Uncertainty principles compared for a Coulomb-plus-quartic potential in five dimensions

A particle in five dimensions has H = −∇² + V with V = 4r⁴ − 2/r (ħ²/2m = 1). E₀ is its lowest energy. Find which inequalities for the kinetic energy T bound E₀, and how well.

Bounds are rounded outwards (lower ones down, upper ones up). Gaps and percentages come from the rounded numbers as printed.

The ground state has no node, so work among radial states. Here ∇²ψ = ψ″ + 4ψ′/r, with weight r⁴.

The radial field r^q has divergence (q + 4)r^(q − 1), so Cauchy–Schwarz gives 4T⟨r^(2q)⟩ ≥ (q + 4)²⟨r^(q − 1)⟩². The power means ⟨r^k⟩^(1/k) grow with k.

Hardy, q = −1. T ≥ (9/4)⟨1/r²⟩, so H ≥ U = 4r⁴ − 2/r + 9/(4r²), and
  r²(U − 31/12) = 4r⁶ − 31r²/12 − 2r + 9/4 = (r − 3/4)²(4r⁴ + 6r³ + 27r²/4 + 27r/4 + 407/144) + (529/576)(r − 39/46)² ≥ 0
gives E₀ ≥ 31/12 > 2.58.

Coulomb, q = 0. With s = 1/⟨1/r⟩, T ≥ 4/s², while ⟨r⁴⟩ ≥ s⁴ and ⟨1/r⟩ = 1/s. So ⟨H⟩ ≥ F = 4s⁴ − 2/s + 4/s², and
  s²(F − 26/5) = 4s⁶ − 26s²/5 − 2s + 4 = (s − 5/6)²(4s⁴ + 20s³/3 + 25s²/3 + 250s/27 + 65419/292005) + (109561/25956)(s − 2843/2979)² ≥ 0
gives E₀ ≥ 26/5 = 5.2.

Heisenberg, q = 1. With s = √⟨r²⟩, T ≥ 25/(4s²). But ⟨1/r⟩ ≥ 1/s points the wrong way for −2/r, so the minimum of 4s⁴ − 2/s + 25/(4s²), about 8.067, is not shown to be a bound.

Sharing T. A share α holds off the attraction, as αT − 2⟨1/r⟩ ≥ −1/(4α) by q = 0, and the rest uses q = 1, with s = √⟨r²⟩ and T ≥ 25/(4s²). The best share is near 0.19. For α = 1/4 the rest is at least F = 4s⁴ + 75/(16s²), and
  s²(F − 42/5) = 4s⁶ − 42s²/5 + 75/16 = (s² − 5/6)²(4s² + 464/75) + (12/25)(s² − 65/72)² ≥ 0
gives E₀ ≥ −1 + 42/5 = 37/5 = 7.4.

Upper bound. The mean energy of any trial state is at least E₀. The state ψ = e^(−a²r²/2) has ⟨rⁿ⁺²⟩/⟨rⁿ⟩ = (n + 5)/(2a²) and ⟨r⟩ = 8/(3√π·a), and kinetic energy 5a²/2. So ⟨H⟩ = 5a²/2 + 35/a⁴ − 8a/(3√π), which has a minimum near a = 1.80, and a = 9/5 gives E₀ ≤ 81/10 + 21875/6561 − 24/(5√π) < 8.73.

So 7.40 ≤ E₀ ≤ 8.73, a gap of 17% of the kinetic energy (8.01). Numerically (uncertified) E₀ ≈ 8.684. On the same scale the lower bounds 2.58, 5.20 and 7.40 miss it by 76%, 43% and 16%, and the upper by 0.57%.